Checking a proposed bound for the Majorana–Hubbard model on a graph of six sites and seven bonds

The γᵢ are Hermitian, with γᵢγⱼ + γⱼγᵢ = 2δᵢⱼ, and act on 8 states, of both fermion parities. A string is a Hermitian product such as iγ₁γ₂, and squares to 1. A bound on the lowest eigenvalue E₀ is claimed by adding the numbered lines. Is the proof sound, and is the claim true?
  (a) H = iγ₁γ₂ − iγ₁γ₃ − 2iγ₂γ₃ + iγ₃γ₄ − iγ₃γ₅ − 2iγ₄γ₅ − 2iγ₅γ₆ + 2γ₁γ₃γ₄γ₅ + 3γ₁γ₃γ₅γ₆ + 3γ₂γ₃γ₄γ₅ + 2γ₃γ₄γ₅γ₆
    (1) iγ₃γ₄ − 2iγ₅γ₆ + 2γ₃γ₄γ₅γ₆ ≥ −3, as the strings commute, and their product keeps the three terms from all being negative
    (2) iγ₁γ₂ − 2iγ₂γ₃ + 2γ₁γ₃γ₄γ₅ + 3γ₁γ₃γ₅γ₆ ≥ −3√2, as these anticommute
    (3) −iγ₁γ₃ − iγ₃γ₅ + 3γ₂γ₃γ₄γ₅ ≥ −√11, as these anticommute
    (4) −2iγ₄γ₅ ≥ −2
    Claim: E₀ ≥ −5 − 3√2 − √11
  (b) H = iγ₁γ₂ + 2iγ₁γ₃ + 2iγ₂γ₃ + 2iγ₃γ₄ + iγ₃γ₅ − iγ₄γ₅ + iγ₅γ₆ + γ₁γ₂γ₃γ₅ − 2γ₁γ₃γ₅γ₆
    (1) 2iγ₁γ₃ + iγ₅γ₆ − 2γ₁γ₃γ₅γ₆ ≥ −3, as one term is frustrated
    (2) iγ₁γ₂ ≥ −1
    (3) 2iγ₂γ₃ + 2iγ₃γ₄ + iγ₃γ₅ − iγ₄γ₅ ≥ −√10, as these anticommute
    (4) γ₁γ₂γ₃γ₅ ≥ −1
    Claim: E₀ ≥ −5 − √10

Proved bounds are rounded outwards (lower ones down, upper ones up). Percentages come from the rounded numbers as printed.

(a) Line by line:
(1) (iγ₃γ₄)(−iγ₅γ₆) = γ₃γ₄γ₅γ₆, so when the first two terms are negative the third is positive. The cheapest term to give up leaves −3.
(2) (iγ₁γ₂ − 2iγ₂γ₃ + 2γ₁γ₃γ₄γ₅ + 3γ₁γ₃γ₅γ₆)² = 18, so the minimum is −3√2.
(3) iγ₃γ₅ and γ₂γ₃γ₄γ₅ commute, and leave the cross term 2(−iγ₃γ₅)(3γ₂γ₃γ₄γ₅) = −6iγ₂γ₄. The square is 11 − 6iγ₂γ₄, so the minimum is −√17, not −√11.
(4) (−2iγ₄γ₅)² = 4, so the minimum is −2.
The left sides add up to H. With line (3) corrected, the argument proves only E₀ ≥ −3 − 3√2 − √17 − 2 = −5 − 3√2 − √17 ≥ −13.3658, against the claimed −5 − 3√2 − √11 ≈ −12.5593.

For an upper bound, start from the state with iγ₂γ₄ = −1, iγ₃γ₅ = iγ₁γ₆ = 1. With c = cos θ and s = sin θ, U = exp(iθG/2) has U†PU = cP + i·sPG if P anticommutes with G. Apply U in turn for
  G = iγ₂γ₅, c₁ = 21/29, s₁ = 20/29
  G = iγ₃γ₆, c₂ = 4/5, s₂ = −3/5
Only products of the fixed strings have nonzero means in the starting state, so ⟨iγ₁γ₂⟩ = ⟨iγ₃γ₄⟩ = ⟨γ₃γ₄γ₅γ₆⟩ = 0, ⟨iγ₁γ₃⟩ = −s₂ = 3/5, ⟨iγ₂γ₃⟩ = s₁c₂ = 16/29, ⟨iγ₃γ₅⟩ = c₁c₂ = 84/145, ⟨iγ₄γ₅⟩ = s₁ = 20/29, ⟨iγ₅γ₆⟩ = −c₁s₂ = 63/145, ⟨γ₁γ₃γ₄γ₅⟩ = s₁s₂ = −12/29, ⟨γ₁γ₃γ₅γ₆⟩ = −c₁ = −21/29, ⟨γ₂γ₃γ₄γ₅⟩ = −c₂ = −4/5. This gives ⟨H⟩ = −3/5 − 2·(16/29) − 84/145 − 2·(20/29) − 2·(63/145) + 2·(−12/29) + 3·(−21/29) + 3·(−4/5) = −288/29 ≤ −9.9310. That does not contradict the claim.

On any set of mutually anticommuting strings P, Σ⟨P⟩² ≤ 1, because the operator Σ⟨P⟩P has the mean Σ⟨P⟩² and squares to that same number. These inequalities can be added with weights. The weighted sets
  1 × {iγ₁γ₃, iγ₂γ₃, iγ₃γ₄, iγ₃γ₅}
  4 × {iγ₁γ₂, iγ₁γ₃, γ₂γ₃γ₄γ₅}
  3 × {iγ₃γ₅, iγ₄γ₅, iγ₅γ₆}
  4 × {iγ₅γ₆, γ₁γ₃γ₄γ₅, γ₂γ₃γ₄γ₅}
  3 × {iγ₃γ₄, iγ₄γ₅, γ₁γ₃γ₅γ₆}
  7 × {iγ₂γ₃, γ₁γ₃γ₄γ₅, γ₁γ₃γ₅γ₆, γ₃γ₄γ₅γ₆}
add up to 4⟨iγ₁γ₂⟩² + 5⟨iγ₁γ₃⟩² + 8⟨iγ₂γ₃⟩² + 4⟨iγ₃γ₄⟩² + 4⟨iγ₃γ₅⟩² + 6⟨iγ₄γ₅⟩² + 7⟨iγ₅γ₆⟩² + 11⟨γ₁γ₃γ₄γ₅⟩² + 10⟨γ₁γ₃γ₅γ₆⟩² + 8⟨γ₂γ₃γ₄γ₅⟩² + 7⟨γ₃γ₄γ₅γ₆⟩² ≤ 22. By Cauchy–Schwarz, with each squared coupling divided by its coefficient in that sum,
  ⟨H⟩² ≤ 22·(1/4 + 1/5 + 4/8 + 1/4 + 1/4 + 4/6 + 4/7 + 4/11 + 9/10 + 9/8 + 4/7) = 52189/420,
so E₀ ≥ −11.1472. The claim is true, though its proof was not sound.

Hence −11.1472 ≤ E₀ ≤ −9.9310, a gap of 12% of the trial energy's depth below the spectrum's mean (at 0). Numerically (uncertified) E₀ ≈ −10.0212, so the lower bound has 93% of the slack.

(b) Line by line:
(1) (iγ₁γ₃)(iγ₅γ₆) = −γ₁γ₃γ₅γ₆, so when the first two terms are negative the third is positive. The cheapest term to give up leaves −3.
(2) (iγ₁γ₂)² = 1, so the minimum is −1.
(3) iγ₂γ₃ and iγ₄γ₅ commute, and leave the cross term 2(2iγ₂γ₃)(−iγ₄γ₅) = 4γ₂γ₃γ₄γ₅. The square is 10 + 4γ₂γ₃γ₄γ₅, so the minimum is −√14, not −√10.
(4) (γ₁γ₂γ₃γ₅)² = 1, so the minimum is −1.
The left sides add up to H. With line (3) corrected, the argument proves only E₀ ≥ −3 − 1 − √14 − 1 = −5 − √14 ≥ −8.7417, against the claimed −5 − √10 ≈ −8.1623.

For an upper bound, start from the state with iγ₁γ₂ = iγ₃γ₄ = iγ₅γ₆ = −1. Apply U in turn for
  G = iγ₂γ₄, c₁ = 4/5, s₁ = 3/5
  G = iγ₄γ₅, c₂ = 4/5, s₂ = 3/5
  G = iγ₄γ₆, c₃ = 12/13, s₃ = −5/13
  G = iγ₃γ₅, c₄ = 24/25, s₄ = −7/25
Then ⟨iγ₁γ₂⟩ = −c₁ = −4/5, ⟨iγ₁γ₃⟩ = s₁s₂s₄ = −63/625, ⟨iγ₂γ₃⟩ = −s₁c₄ = −72/125, ⟨iγ₃γ₄⟩ = −c₁c₂c₃c₄ − c₂s₃s₄ = −5308/8125, ⟨iγ₃γ₅⟩ = −c₁s₂ = −12/25, ⟨iγ₄γ₅⟩ = −c₂s₃c₄ + c₁c₂c₃s₄ = 1056/8125, ⟨iγ₅γ₆⟩ = −c₂c₃c₄ − c₁c₂s₃s₄ = −1264/1625, ⟨γ₁γ₂γ₃γ₅⟩ = −s₂ = −3/5, ⟨γ₁γ₃γ₅γ₆⟩ = 0. This gives ⟨H⟩ = −4/5 + 2·(−63/625) + 2·(−72/125) + 2·(−5308/8125) − 12/25 − 1056/8125 − 1264/1625 − 3/5 = −5.448. That does not contradict the claim.

The weighted sets
  5 × {iγ₁γ₃, iγ₂γ₃, iγ₃γ₄, iγ₃γ₅}
  2 × {iγ₄γ₅, iγ₅γ₆, γ₁γ₂γ₃γ₅}
  3 × {iγ₁γ₂, iγ₂γ₃, γ₁γ₃γ₅γ₆}
  2 × {iγ₃γ₄, iγ₄γ₅, γ₁γ₂γ₃γ₅, γ₁γ₃γ₅γ₆}
add up to 3⟨iγ₁γ₂⟩² + 5⟨iγ₁γ₃⟩² + 8⟨iγ₂γ₃⟩² + 7⟨iγ₃γ₄⟩² + 5⟨iγ₃γ₅⟩² + 4⟨iγ₄γ₅⟩² + 2⟨iγ₅γ₆⟩² + 4⟨γ₁γ₂γ₃γ₅⟩² + 5⟨γ₁γ₃γ₅γ₆⟩² ≤ 12. By Cauchy–Schwarz,
  ⟨H⟩² ≤ 12·(1/3 + 4/5 + 4/8 + 4/7 + 1/5 + 1/4 + 1/2 + 1/4 + 4/5) = 1766/35,
so E₀ ≥ −7.1034. The claim is true, though its proof was not sound.

Hence −7.1034 ≤ E₀ ≤ −5.448, a gap of 30% of the trial energy's depth below the spectrum's mean (at 0). Numerically E₀ ≈ −5.8699, so the lower bound has 75% of the slack.